Order of two Bloch levels at Γ in a simple cubic lattice with space group Pa3̄

A particle in the infinite continuum has H = −∇² + V, with

V = −C₁ + 0.4 C₂ + 0.8 C₃
C₁ = cos x cos y cos z
C₂ = cos 2x + cos 2y + cos 2z
C₃ = sin 2x cos y sin z + cyclic

Lengths are in units of a/2π and energies of (2πħ/a)²/2m, for a cube of side a. Reciprocal vectors G = (h, j, l) have integer entries, and |G|² = h² + j² + l².

At Bloch vector k = (0, 0, 0), sector A is even under (x, y, z) → (x + π, y, −z + π), and odd under (−x + π, y + π, z) and (x, −y + π, z + π). Sector B is even under (−x + π, y + π, z) and (x, −y + π, z + π), and odd under (−x, y + π, −z + π). Bound their lowest levels, E_A and E_B, and Δ = E_B − E_A. “+ cyclic” adds the two images, under x → y → z → x, of all the terms before it in its sum.

Bounds are rounded outwards (lower ones down, upper ones up), and each term in a sum's upper bound is rounded up. Percentages, and bounds on Δ for this V, come from the printed numbers.

Term by term V ≥ −(1×1 + 0.4×3 + 0.8×3) = −4.6, and subdividing the cell proves V ≥ v = −1.21.

Sector A has symmetrized waves of kinetic energy 1, 2, 2, …, of which eleven are needed.

function | kinetic energy t | mean square
f₁ = cos y | 1 | 1/2
f₂ = cos x cos z | 2 | 1/4
f₃ = sin x sin y cos z | 3 | 1/8
f₄ = cos 2x cos y | 5 | 1/4
f₅ = sin 2x sin z | 5 | 1/4
f₆ = cos y cos 2z | 5 | 1/4
f₇ = cos x cos 2y cos z | 6 | 1/8
f₈ = sin 2x cos 2y sin z | 9 | 1/8
f₉ = cos x sin 2y sin 2z | 9 | 1/8
f₁₀ = cos 3y | 9 | 1/2
f₁₁ = sin x sin 3y cos z | 11 | 1/8

C₁f₁ = (1/2) f₂ + (1/2) f₇
C₂f₁ = (1/2) f₁ + f₄ + f₆ + (1/2) f₁₀
C₃f₁ = (1/2) f₃ + (1/2) f₅ + (1/2) f₈ + (1/2) f₉ + (1/2) f₁₁
Vf₁ = 0.2 f₁ − 0.5 f₂ + 0.4 f₃ + 0.4 f₄ + 0.4 f₅ + 0.4 f₆ − 0.5 f₇ + 0.4 f₈ + 0.4 f₉ + 0.2 f₁₀ + 0.4 f₁₁

So f₁ has energy θ = 1 + 0.2 = 1.2, and squared couplings (after normalization) w₂ = 0.5²/2 = 0.125, w₃ = 0.4²/4 = 0.04, w₄ = 0.4²/2 = 0.08, w₅ = 0.4²/2 = 0.08, w₆ = 0.4²/2 = 0.08, w₇ = 0.5²/4 = 0.0625, w₈ = 0.4²/4 = 0.04, w₉ = 0.4²/4 = 0.04, w₁₀ = 0.2² = 0.04 and w₁₁ = 0.4²/4 = 0.04. W = V − v is nonnegative with mean 1.41 in f₁, so Cauchy–Schwarz gives W ≥ |Wf₁⟩⟨Wf₁|/⟨f₁, Wf₁⟩ (Aronszajn). This rank-one term lifts the lowest level of −∇² + v from −0.21 to at least E, for any E between that and the next level, 0.79, at which Σ w/(t + v − E) ≤ 1.41²/(E + 0.21) − 1.41. At E = 0.63 the left side is 0.125/0.16 + 0.04/1.16 + 0.24/3.16 + 0.0625/4.16 + 0.12/7.16 + 0.04/9.16 ≤ 0.782 + 0.035 + 0.076 + 0.016 + 0.017 + 0.005 = 0.931 and the right is at least 0.956, so E_A ≥ 0.63. V averages 0.4 in f₂, so f₁ + u f₂ has energy (1.2 − 0.5 u + 1.2 u²)/(1 + 0.5 u²), and u = 0.39 gives E_A ≤ 1.11.

Sector B starts at t = 1, 2, 3, …, of which ten are needed.

function | t | mean square
g₁ = sin x | 1 | 1/2
g₂ = cos x cos y sin z | 3 | 1/8
g₃ = sin x cos 2y | 5 | 1/4
g₄ = sin x cos 2z | 5 | 1/4
g₅ = sin 2y cos z | 5 | 1/4
g₆ = sin 2x cos y cos z | 6 | 1/8
g₇ = sin 3x | 9 | 1/2
g₈ = cos 2x sin 2y cos z | 9 | 1/8
g₉ = sin 2x sin y sin 2z | 9 | 1/8
g₁₀ = cos 3x cos y sin z | 11 | 1/8

C₁g₁ = (1/2) g₆
C₂g₁ = −(1/2) g₁ + g₃ + g₄ + (1/2) g₇
C₃g₁ = (1/2) g₂ + (1/2) g₅ − (1/2) g₈ + (1/2) g₉ − (1/2) g₁₀
Vg₁ = −0.2 g₁ + 0.4 g₂ + 0.4 g₃ + 0.4 g₄ + 0.4 g₅ − 0.5 g₆ + 0.2 g₇ − 0.4 g₈ + 0.4 g₉ − 0.4 g₁₀

Here θ = 1 − 0.2 = 0.8, and w₂ = 0.4²/4 = 0.04, w₃ = 0.4²/2 = 0.08, w₄ = 0.4²/2 = 0.08, w₅ = 0.4²/2 = 0.08, w₆ = 0.5²/4 = 0.0625, w₇ = 0.2² = 0.04, w₈ = 0.4²/4 = 0.04, w₉ = 0.4²/4 = 0.04 and w₁₀ = 0.4²/4 = 0.04. Now W has mean 1.01, and E = 0.66 lies between −0.21 and 0.79. The sum is 0.04/1.13 + 0.24/3.13 + 0.0625/4.13 + 0.12/7.13 + 0.04/9.13 ≤ 0.036 + 0.077 + 0.016 + 0.017 + 0.005 = 0.151, against 1.01²/0.87 − 1.01 ≥ 0.162, so E_B ≥ 0.66. V averages 0.2 in g₂, so g₁ + u g₂ has energy (0.8 + 0.2 u + 0.8 u²)/(1 + 0.25 u²), and u = −0.17 gives E_B ≤ 0.79.

So far −0.45 ≤ Δ ≤ 0.16, which leaves the order open. Now let P project on a sector's n functions of least kinetic energy, listed above or not. Ritz's upper bound ignores the rest. Schur's lower bound keeps the couplings to them, but lowers V to −1.21 among them. Aronszajn's lowers W = V + 1.21 ≥ 0 to WP(PWP)⁻¹PW, and also bounds the second level, which Temple's inequality needs.

sector | n | Ritz (upper) | Schur | Aronszajn | Temple | (upper − best lower)/splitting | time
A | 1 | 1.20 | 0.54 | 0.63 | no bound | 183% | 4 ms
A | 3 | 1.10 | 0.96 | 0.97 | 0.12 | 42% | 4 ms
A | 7 | 1.038 | 1.008 | 1.009 | 0.620 | 9.3% | 5 ms
A | 19 | 1.0175 | 1.0131 | 1.0131 | 0.9330 | 1.4% | 6 ms
A | 43 | 1.013661 | 1.013593 | 1.013594 | 1.011068 | 0.021% | 12 ms
A | 100 | 1.01359836 | 1.01359818 | 1.01359818 | 1.01358694 | 5.8×10⁻⁵% | 38 ms
B | 1 | 0.80 | 0.65 | 0.67 | no bound | 42% | 4 ms
B | 3 | 0.784 | 0.671 | 0.683 | 0.348 | 32% | 5 ms
B | 7 | 0.730 | 0.694 | 0.696 | 0.539 | 11% | 5 ms
B | 16 | 0.7068 | 0.7013 | 0.7014 | 0.6637 | 1.7% | 6 ms
B | 38 | 0.70205 | 0.70193 | 0.70194 | 0.70040 | 0.035% | 11 ms
B | 86 | 0.70194713 | 0.70194679 | 0.70194680 | 0.70193824 | 0.00011% | 27 ms

Hence −0.31165156 ≤ Δ ≤ −0.31165105, and B is lower. Among all the levels at this k (uncertified), E_A is shared by bands 5 to 7 and E_B is shared by bands 2 to 4.

First-order perturbation theory gives Δ = −0.4. Second order gives 1.2 − 0.125/1 − 0.04/2 − 0.24/4 − 0.0625/5 − 0.12/8 − 0.04/10 ≈ 0.9635 for A, which is provably too low, by about 16% of |Δ|. For B it gives 0.8 − 0.04/2 − 0.24/4 − 0.0625/5 − 0.12/8 − 0.04/10 ≈ 0.6885, which is provably too low, by about 4.3% of |Δ|.

With λV in place of V, the two unrounded second-order sums predict Δ ≈ −0.4 λ + 0.125 λ².

λ | predicted | certified Δ
−1 | 0.525 | [0.546, 0.547]
0.25 | −0.0922 | [−0.0929, −0.0928]
0.5 | −0.169 | [−0.174, −0.173]
1 | −0.275 | [−0.312, −0.311]
2 | −0.300 | [−0.501, −0.500]
4 | 0.400 | [−0.457, −0.456]